Sobolev-type inequalities for a quadratic-plus-sextic potential in three dimensions

(a) A particle in three dimensions has H = −∇² + V with V = r⁶/4 + 9r² (ħ²/2m = 1). E₀ is its lowest energy. Bound E₀ from below by integrals over the classically allowed region.
(b) As in (a), with V = 2r⁶ + 9r².
(c) As in (a), with V = 4r⁶ + 9r².

Bounds are rounded outwards (lower ones down, upper ones up), and integrals are rounded up. Gaps and percentages come from the rounded numbers as printed.

(a) The ground state has no node, so work among radial states. Here ∇²ψ = ψ″ + 2ψ′/r, with weight r².

On the line, a well −v binds with energy at most κ², where κ^(2p − 1) = Cₚ∫vᵖ, C₁ = 1/2, C₂ = 3/16 and C₃ = 5/36 (Keller's sharp form of Sobolev's inequality). In the variable ln r, H ≥ μ says that the well r²(μ − V) binds with κ ≤ 1/2. V increases, so for μ = V(R) it is enough that Cₚ∫r^(2p − 1)(μ − V)ᵖ dr over (0, R) is at most (1/2)^(2p − 1).

With r = Rs, μ − V = a(1 − s⁶) + b(1 − s²), where a = R⁶/4 and b = 9R². Let Iₚ = ∫r^(2p − 1)(μ − V)ᵖ over (0, R).

I₁ = R²(3a/8 + b/4) = 3R⁸/32 + 9R⁴/4. At R = 0.8, with each term rounded up, that is at most 0.0158 + 0.9216 = 0.9374, within the allowed 1, so E₀ ≥ (1/4)·0.8⁶ + 9·0.8² = 91024/15625 > 5.825.

I₂ = R⁴(9a²/80 + 2ab/15 + b²/24) = 9R¹⁶/1280 + 3R¹²/10 + 27R⁸/8. At R = 0.8, with each term rounded up, that is at most 0.0002 + 0.0207 + 0.5663 = 0.5872, within the allowed 2/3, so E₀ ≥ (1/4)·0.8⁶ + 9·0.8² = 91024/15625 > 5.825.

I₃ = R⁶(a³/24 + 59a²b/840 + 23ab²/560 + b³/120) = R²⁴/1536 + 177R²⁰/4480 + 1863R¹⁶/2240 + 243R¹²/40. At R = 0.75, with each term rounded up, that is at most 0.0001 + 0.0002 + 0.0084 + 0.1925 = 0.2012, within the allowed 9/40, so E₀ ≥ (1/4)·0.75⁶ + 9·0.75² = 83673/16384 > 5.106.

Upper bound. The mean energy of any trial state is at least E₀. The state ψ = e^(−ar²/2) has ⟨rⁿ⁺²⟩/⟨rⁿ⟩ = (n + 3)/(2a), and kinetic energy 3a/2. So ⟨H⟩ = 3a/2 + 105/(32a³) + 27/(2a), which has a minimum near a = 3.11, and a = 3 gives E₀ ≤ 9/2 + 35/288 + 9/2 = 2627/288 < 9.122.

So 5.825 ≤ E₀ ≤ 9.122, a gap of 36% of the zero-point energy. Numerically (uncertified) E₀ ≈ 9.1128. On the same scale the lower bounds 5.825, 5.825 and 5.106 miss it by 36%, 36% and 44%, and the upper by 0.10%.

(b) With r = Rs, μ − V = a(1 − s⁶) + b(1 − s²), where a = 2R⁶ and b = 9R².

I₁ = R²(3a/8 + b/4) = 3R⁸/4 + 9R⁴/4. At R = 0.79, with each term rounded up, that is at most 0.1138 + 0.8764 = 0.9902, within the allowed 1, so E₀ ≥ 2·0.79⁶ + 9·0.79² > 6.10.

I₂ = R⁴(9a²/80 + 2ab/15 + b²/24) = 9R¹⁶/20 + 12R¹²/5 + 27R⁸/8. At R = 0.79, with each term rounded up, that is at most 0.0104 + 0.1419 + 0.5121 = 0.6644, within the allowed 2/3, so E₀ ≥ 2·0.79⁶ + 9·0.79² > 6.10.

I₃ = R⁶(a³/24 + 59a²b/840 + 23ab²/560 + b³/120) = R²⁴/3 + 177R²⁰/70 + 1863R¹⁶/280 + 243R¹²/40. At R = 0.74, with each term rounded up, that is at most 0.0003 + 0.0062 + 0.0538 + 0.1639 = 0.2242, within the allowed 9/40, so E₀ ≥ 2·0.74⁶ + 9·0.74² > 5.25.

Upper bound. The state ψ = e^(−ar²/2) has ⟨rⁿ⁺²⟩/⟨rⁿ⟩ = (n + 3)/(2a), and kinetic energy 3a/2. So ⟨H⟩ = 3a/2 + 105/(4a³) + 27/(2a), which has a minimum near a = 3.61, and a = 7/2 gives E₀ ≤ 21/4 + 30/49 + 27/7 = 1905/196 < 9.72.

So 6.10 ≤ E₀ ≤ 9.72, a gap of 37% of the zero-point energy. Numerically (uncertified) E₀ ≈ 9.675. On the same scale the lower bounds 6.10, 6.10 and 5.25 miss it by 37%, 37% and 46%, and the upper by 0.47%.

(c) With r = Rs, μ − V = a(1 − s⁶) + b(1 − s²), where a = 4R⁶ and b = 9R².

I₁ = R²(3a/8 + b/4) = 3R⁸/2 + 9R⁴/4. At R = 0.75, with each term rounded up, that is at most 0.1502 + 0.712 = 0.8622, within the allowed 1, so E₀ ≥ 4·0.75⁶ + 9·0.75² = 5913/1024 > 5.7.

I₂ = R⁴(9a²/80 + 2ab/15 + b²/24) = 9R¹⁶/5 + 24R¹²/5 + 27R⁸/8. At R = 0.75, with each term rounded up, that is at most 0.0181 + 0.1521 + 0.3379 = 0.5081, within the allowed 2/3, so E₀ ≥ 4·0.75⁶ + 9·0.75² = 5913/1024 > 5.7.

I₃ = R⁶(a³/24 + 59a²b/840 + 23ab²/560 + b³/120) = 8R²⁴/3 + 354R²⁰/35 + 1863R¹⁶/140 + 243R¹²/40. At R = 0.7, with each term rounded up, that is at most 0.0006 + 0.0081 + 0.0443 + 0.0841 = 0.1371, within the allowed 9/40, so E₀ ≥ 4·0.7⁶ + 9·0.7² > 4.8.

Upper bound. The state ψ = e^(−ar²/2) has ⟨rⁿ⁺²⟩/⟨rⁿ⟩ = (n + 3)/(2a), and kinetic energy 3a/2. So ⟨H⟩ = 3a/2 + 105/(2a³) + 27/(2a), which has a minimum near a = 3.96, and a = 4 gives E₀ ≤ 6 + 105/128 + 27/8 = 1305/128 < 10.2.

So 5.7 ≤ E₀ ≤ 10.2, a gap of 44% of the zero-point energy. Numerically (uncertified) E₀ ≈ 10.12. On the same scale the lower bounds 5.7, 5.7 and 4.8 miss it by 44%, 44% and 53%, and the upper by 0.79%.